A band-filling lower bound for the Kondo lattice model on the zigzag ladder at n = 1

Spin-½ electrons move on an infinite one-dimensional lattice. Each site i also has a localized spin ½, labelled i′. The bonds are of two types:
  α (first neighbours): j–(j+1), with t = 1
  β (second neighbours): j–(j+2), with t = 0.3
Each site has four bonds.

  H = −Σ_bonds t T_ij + Σ_sites J_K S_i·S_i′,

with T_ij = Σ_σ (c†_iσ c_jσ + h.c.), n_i = n_i↑ + n_i↓ and S_i the spin at i. Here J_K = 1.5. There is n = 1 electron per site, and e is the ground-state energy per site. How well does Pauli's principle for composite fermions bound e?

Bounds are rounded outwards (lower ones down, upper ones up). Gaps and percentages come from the printed numbers.

All sites are equivalent, so a ground state averaged over lattice symmetries and spin rotations has ⟨n_iσ⟩ = 1/2. Let F_i = (S_i′·σ)c_i, with σ the Pauli matrices, and y = S_i·S_i′. Summed over spin, c†F = 2y and F†F = (3/4)n_i − 2y. The mean anticommutators are 1 for c and 3/4 − 2⟨y⟩ for F, with no cross term, and ⟨y⟩ ≥ −3/4 makes the latter at most 9/4. For any μ and λ, H − (μ − 3λ/4)N is a quadratic form in (c, F), and each level ε of the hopping matrix gives it the block [[ε − μ, 0.375 + λ/2], [0.375 + λ/2, λ]]. Since 0 ≤ A†A ≤ {A, A†} for any sum A of these operators, the matching block of occupations lies between 0 and diag(1, 9/4). Its least energy f is the sum of the negative eigenvalues of that diagonal matrix times the form's block. They solve E² − τE + D = 0, with τ the product's trace and D its determinant. With both spins,
  e ≥ μ − 0.75λ + 2 avg f(ε),
where avg is the mean over the levels.

The band is ε = −2 cos k − 0.6 cos 2k. Let w sum the products of t over the walks of j steps from the origin to each site. By j:
    1: 1 on (−1), (1); 0.3 on (−2), (2). Σw² = 2.18.
    2: 2.18 on (0); 1 on (−2), (2); 0.6 on (−3), (−1), (1), (3); 0.09 on (−4), (4). Σw² = 8.2086.
    3: 3.54 on (−1), (1); 1.881 on (−2), (2); 1.8 on (0); 1.27 on (−3), (3); 0.9 on (−4), (4); 0.27 on (−5), (5); 0.027 on (−6), (6). Σw² = 40.37258.
    4: 8.2086 on (0); 5.62 on (−2), (2); 5.124 on (−1), (1); 3.924 on (−3), (3); 2.1124 on (−4), (4); 1.308 on (−5), (5); 0.54 on (−6), (6); 0.108 on (−7), (7); 0.0081 on (−8), (8). Σw² ≈ 226.81.
    5: 16.543 on (−1), (1); 13.62 on (0); 12.1443 on (−2), (2); 9.662 on (−3), (3); 7.08 on (−4), (4); 3.862 on (−5), (5); 2.05215 on (−6), (6); 0.9405 on (−7), (7); 0.27 on (−8), (8); 0.0405 on (−9), (9); 0.00243 on (−10), (10). Σw² ≈ 1354.9.
The moment M_j = avg ε^j is (−1)^j w at the start, and M_2j = Σw². These and longer walks give M_1 = 0, M_2 = 2.18, M_3 = −1.8, M_4 = 8.2086, M_5 = −13.62, M_6 = 40.37258, M_7 = −86.7006 and M_8 ≈ 226.81. Numbers marked ≈ are rounded from exact fractions, which the later steps use.

A site's |t| add up to 2.6, so x = ε/2.6 lies in [−1, 1], and any polynomial p(x) ≤ f there gives a bound. It suffices that p ≤ 0, p ≤ τ and p² − τp + D ≥ 0, which exact root isolation confirms. The mean of x^j is M_j/2.6^j, shown rounded where it is long.
  μ = −0.2, λ = 0.1: τ = ε + 0.425, D = 0.225ε − 2313/6400, p = −0.936x² + 1.318x − 0.465, and −0.275 + 2(−0.465 − 0.936 × 109/338) gives e ≥ −1.8087.
  μ = 0, λ = 0.1: τ = ε + 0.225, D = 0.225ε − 2601/6400, p = 0.206x⁴ − 0.152x³ − 1.041x² + 1.499x − 0.556, and −0.075 + 2(−0.556 − 1.041 × 109/338 − 0.152 × (−0.10241) + 0.206 × 0.17963) gives e ≥ −1.7533.
  μ = 0, λ = 0.1: τ = ε + 0.225, D = 0.225ε − 2601/6400, p = −0.244x⁶ + 0.009x⁵ + 0.572x⁴ − 0.16x³ − 1.176x² + 1.503x − 0.542, and −0.075 + 2(−0.542 − 1.176 × 109/338 − 0.16 × (−0.10241) + 0.572 × 0.17963 + 0.009 × (−0.11463) − 0.244 × 0.13069) gives e ≥ −1.7451.
For the last, with each entry rounded from its exact value:
ε | τ | D | roots | f | p
−2.6 | −2.375 | −0.991 | −2.737, 0.362 | −2.737 | −2.742
−1.95 | −1.725 | −0.845 | −2.123, 0.398 | −2.123 | −2.128
−1.3 | −1.075 | −0.699 | −1.531, 0.456 | −1.531 | −1.536
−0.65 | −0.425 | −0.553 | −0.986, 0.561 | −0.986 | −0.987
0 | 0.225 | −0.406 | −0.535, 0.760 | −0.535 | −0.542
0.65 | 0.875 | −0.260 | −0.234, 1.109 | −0.234 | −0.240
1.3 | 1.525 | −0.114 | −0.071, 1.596 | −0.071 | −0.072
1.95 | 2.175 | 0.032 | 0.015, 2.160 | 0 | −0.004
2.6 | 2.825 | 0.179 | 0.065, 2.760 | 0 | −0.038

Upper bounds come from trial states. Uncorrelated sites, filled at random so as to minimize just the on-site terms, have energy −1.125. A Fermi sea among frozen local spins (hardly any net spin) gives e ≤ −1.3526. Matrix-product states of bond dimension 16, 40 and 100 give e ≤ −1.6061, −1.6094 and −1.6095. A gap is the distance from a lower bound to −1.6095, relative to the energy −1.125 + 1.6095 = 0.4845 gained over the uncorrelated sites.

Higher degrees use longer walks:
highest degree allowed | μ | λ | lower bound | gap | seconds
2 | −0.2 | 0.1 | −1.8087 | 41% | 0.1
4 | 0 | 0.1 | −1.7533 | 30% | 0.1
6 | 0 | 0.1 | −1.7451 | 28% | 0.2
8 | 0.02 | 0.14 | −1.7289 | 25% | 0.2
12 | 0.03 | 0.14 | −1.7264 | 24% | 0.3
16 | 0.03 | 0.14 | −1.7258 | 24% | 0.4
24 | 0.03 | 0.14 | −1.7253 | 24% | 1

Bounding the two parts of H separately gives −1.2764 for the free band (at degree 24) and −1.125 for the on-site term, or −2.4014 together, a gap of 163%. The table's last row closes 85% of that. With λ = 0, which leaves out the identity for F†F, degree 24 gives −1.7832 in place of −1.7253.

Anderson's bound instead spreads one cell of H − μN over equivalent terms of an operator h on the sites 0 1 2 3, numbered from 1, and takes its lowest level over all particle numbers. The best weights, at μ = 0.29, round to
  h = −0.51(T_12 + T_34)/2 − 0.49 T_23 − 0.3(T_13 + T_24)/2 + 0.01(S_1·S_1′ + S_4·S_4′)/2 + 1.49(S_2·S_2′ + S_3·S_3′)/2 + 0.01(n_1 + n_4)/2 − 0.3(n_2 + n_3)/2.
With 0, 1, 2, … electrons the lowest levels are about 0.00, −1.21, −1.933, −1.963, −1.964, −1.940, −1.86, −1.39, −0.58. The proved minimum gives e ≥ −1.9638 + 0.29 = −1.6738. A separate certificate, not shown, has less rounded coefficients, and its own minimum over all particle numbers gives −1.6735.
Below, J_K varies, and new upper bounds are from mean-field states or uncorrelated sites.
J_K | separate parts | degree 24 | cluster | upper bound
0.375 | −1.5576 | −1.3168 | −1.4245 | −1.2801
0.75 | −1.8389 | −1.4157 | −1.4630 | −1.2970
1.5 | −2.4014 | −1.7253 | −1.6735 | −1.6095
3 | −3.5264 | −2.5957 | −2.5226 | −2.2500
6 | −5.7764 | −4.6740 | −4.6329 | −4.5000
The cluster beats the degree-24 bound at J_K = 1.5, 3 and 6.

Result: −1.6735 ≤ e ≤ −1.6095, a gap of 13%. The lower bound comes from the separate certificate for the cluster. The best mean-field energy found, −1.3526, is too high by 0.2569 to 0.3209.